Choosing moments to bound the energy of a seven-site cluster with 10 bonds in the Hubbard model

The seven sites have one orbital each, and the 10 bonds are 1–2–…–7, 1–6, 1–7, 2–7 and 4–7. The Hamiltonian is H = −t Σ hᵢⱼ + Σ εᵢnᵢ + U Σ nᵢ↑nᵢ↓, where hᵢⱼ = Σσ (c†ᵢσ cⱼσ + h.c.) hops along a bond. Here t = −1 and U = 8, so energies are in units of |t|. The site energy εᵢ is 3 on site 1, and 0 elsewhere.

E₀ is the lowest energy of this finite lattice model with seven electrons. Which of nine families of constraints raise a lower bound on it most cheaply?

Bounds are rounded outwards (lower ones down, upper ones up), and in the table of candidates, shares between 1.5% and 2% are rounded down. Unless stated otherwise, gaps and percentages come from the printed numbers.

The one-electron levels are −2.424, −1, −0.448, −0.123, 1, 1.784 and 4.211, so seven free electrons leave an open shell, with one in the orbital at −0.123, at a total of −7.87. With the interaction, the best determinant found gives E₀ ≤ 0.732, and a Lanczos vector of spin 1/2 over 1225 determinants gives E₀ ≤ 0.211. Their difference, 0.521, serves as the correlation energy.

A ground state chosen with total Sᶻ = ½ makes the matrix ⟨A†B⟩ positive semidefinite for A, B in any list of operators, and has ⟨A†(Σnᵢ − 7)⟩ = ⟨A†(Sᶻ − ½)⟩ = 0, so the least ⟨H⟩ under these conditions is a lower bound. The first list has 1, cᵢσ, nᵢ, nᵢ↑nᵢ↓, cᵢ↑cᵢ↓, the spins Sᵢ and their adjoints. Averaging over the symmetry (2↔6, 3↔5) leaves 178 unknown moments, and the bound is −6.693. No state has the optimal moments found. They make site 2 empty, single and double with probabilities p₀ = 0.000, p₁ = 1.000 and p₂ = 0.000, for which Cauchy–Schwarz limits √(⟨h₁₂⟩² + ⟨h₂₃⟩² + ⟨h₂₇⟩²) to √(8p₁)(√p₀ + √p₂) = 0.00, yet they have √(1.087² + 1.335² + 0.500²) = 1.79.

At site 1 the equations of motion are
  [c₁↑, H] = 3c₁↑ + c₂↑ + c₆↑ + c₇↑ + 8n₁↓c₁↑,
  [n₁↓c₁↑, H] = 11n₁↓c₁↑ + (n₁↓c₂↑ − S⁻₁c₂↓ + c†₂↓c₁↑c₁↓) + (n₁↓c₆↑ − S⁻₁c₆↓ + c†₆↓c₁↑c₁↓) + (n₁↓c₇↑ − S⁻₁c₇↓ + c†₇↓c₁↑c₁↓).
They suggest some of these nine candidates, each taken together with adjoints, spin-rotated images and i ↔ j:
- Hubbard operators: nᵢ↓cᵢ↑ on the 7 sites
- bond hops: c†ᵢσ cⱼσ′ on the 10 bonds
- spin-dressed electrons: Sᶻᵢcⱼ↑ + S⁻ᵢcⱼ↓ on the 10 bonds
- charge-dressed electrons: nᵢcⱼ↑ on the 10 bonds
- exchange operators: Sᵢ·Sⱼ on the 10 bonds
- assisted hops: Σσ (nᵢ,−σ − ½)c†ᵢσ cⱼσ on the 10 bonds
- distant spin dressings: Sᶻᵢcₖ↑ + S⁻ᵢcₖ↓ on the 9 pairs i, k two bonds apart
- distant pair dressings: c†ₖ↓cᵢ↑cᵢ↓ on the 9 pairs i, k two bonds apart
- two-site density matrices: ρ ⪰ 0 on the 10 bonds

Each round tries every candidate left. The table gives the share of the remaining gap that it closes, and in brackets the moments that it adds. Of those that close at least 2% and a third of the round's largest share, the best per added moment is kept. A row ends when its family is kept. We stop after six rounds. Figures for sets whose bounds aren't printed use unrounded values.

candidate | round 1 | round 2 | round 3 | round 4 | round 5 | round 6
Hubbard operators | 85% (74) | 73% (38)
bond hops | 78% (447) | 63% (423) | 4% (423) | 9% (339) | 1% (279) | 1% (225)
spin-dressed electrons | 0.1% (338) | 28% (302) | 63% (400)
charge-dressed electrons | 67% (308) | 42% (272) | 10% (364) | 9% (580) | 11% (728)
exchange operators | 0% (100) | 1% (100) | 0.2% (100) | <0.1% (94) | 0.2% (58) | 0.2% (58)
assisted hops | 57% (405) | 40% (369) | 3% (363) | <0.1% (351) | 0.1% (315) | 0.1% (247)
distant spin dressings | <0.1% (274) | 20% (274) | 16% (325) | 49% (593)
distant pair dressings | 6% (235) | 11% (235) | 1.5% (307) | 4% (552) | 5% (669) | 9% (829)
two-site density matrices | 45% (36)

round | added | moments | largest block | seconds for the kept set | E₀ ≥ | gap/correlation energy
1 | two-site density matrices | 214 | 14 | 0.2 | −3.560 | 724%
2 | Hubbard operators | 252 | 14 | 0.2 | −0.801 | 194%
3 | spin-dressed electrons | 652 | 22 | 0.6 | −0.162 | 72%
4 | distant spin dressings | 1245 | 32 | 2.1 | 0.020 | 37%
5 | charge-dressed electrons | 1973 | 44 | 6.7 | 0.041 | 33%
6 | distant pair dressings | 2802 | 54 | 13 | 0.056 | 30%

The spin-dressed electrons work together with the two-site density matrices: they raise the bound by 0.007 in round 1, but by 1.051 in round 2. Once the Hubbard operators are in, the gain from bond hops falls from 2.369 to 0.040. Leaving one family out of the final set multiplies its gap by 1.00 (two-site density matrices), 7.5 (Hubbard operators), 4.5 (spin-dressed electrons), 2.0 (distant spin dressings), 1.18 (charge-dressed electrons) and 1.10 (distant pair dressings).

Here are some uncertified moments of the optima found, beside the symmetry-averaged trial state's. Some spin correlations are left out.

moment | round 1 | round 2 | round 6 | trial state
⟨n₁⟩ | 0.949 | 0.906 | 0.920 | 0.924
⟨n₂⟩ | 1.017 | 1.018 | 1.034 | 1.040
⟨n₃⟩ | 1.000 | 1.006 | 1.004 | 1.005
⟨n₄⟩ | 1.005 | 1.015 | 1.002 | 0.998
⟨n₇⟩ | 1.013 | 1.029 | 1.001 | 0.989
⟨n₁↑n₁↓⟩ | 0.027 | 0.020 | 0.018 | 0.016
⟨n₂↑n₂↓⟩ | 0.058 | 0.059 | 0.072 | 0.075
⟨n₃↑n₃↓⟩ | 0.042 | 0.039 | 0.041 | 0.038
⟨n₄↑n₄↓⟩ | 0.047 | 0.065 | 0.051 | 0.046
⟨n₇↑n₇↓⟩ | 0.055 | 0.076 | 0.047 | 0.036
⟨h₁₂⟩ | −0.904 | −0.672 | −0.654 | −0.656
⟨h₁₇⟩ | −0.369 | −0.594 | −0.236 | −0.080
⟨h₂₃⟩ | −1.035 | −0.698 | −0.629 | −0.576
⟨h₂₇⟩ | −0.889 | −0.513 | −0.458 | −0.482
⟨h₃₄⟩ | −1.011 | −0.665 | −0.614 | −0.584
⟨S₁·S₂⟩ | – | – | −0.337 | −0.363
⟨S₁·S₇⟩ | – | – | 0.065 | 0.193
⟨S₂·S₃⟩ | – | – | −0.361 | −0.355
⟨S₂·S₇⟩ | – | – | −0.239 | −0.298

The mean occupations per one-electron orbital, each rounded on its own, are:

level | round 1 | round 2 | round 6 | trial state
−2.424 | 1.968 | 1.778 | 1.643 | 1.633
−1.000 | 1.929 | 1.397 | 1.419 | 1.365
−0.448 | 1.591 | 1.203 | 1.263 | 1.266
−0.123 | 1.123 | 1.265 | 1.101 | 1.045
1.000 | 0.002 | 0.564 | 0.571 | 0.637
1.784 | 0.115 | 0.485 | 0.569 | 0.590
4.211 | 0.273 | 0.309 | 0.435 | 0.463

With the multipliers checked in interval arithmetic, the families kept give 0.056 ≤ E₀ ≤ 0.211. For other values of U, here is the bracket with the first list and Hubbard operators, and the share of it that one more family closes.

U | −8 | −2 | 1 | 2 | 4 | 16
E₀ ≤ | −27.790 | −12.039 | −6.098 | −4.557 | −2.148 | 1.551
E₀ ≥ | −29.066 | −12.421 | −6.206 | −4.890 | −2.941 | 0.837
bond hops | 4% | 4% | 0% | 0.3% | 2% | 2%
spin-dressed electrons | 15% | 19% | 54% | 59% | 59% | 73%
charge-dressed electrons | 34% | 30% | 26% | 22% | 15% | 9%
exchange operators | 0% | 0% | 0% | 0% | 0% | 0%
assisted hops | 10% | 0% | 0% | 0% | 1% | 9%
distant spin dressings | 13% | 26% | 46% | 42% | 20% | 10%
distant pair dressings | 18% | 24% | 24% | 16% | 3% | 0.2%
two-site density matrices | 24% | 6% | 0.1% | 1% | 3% | 7%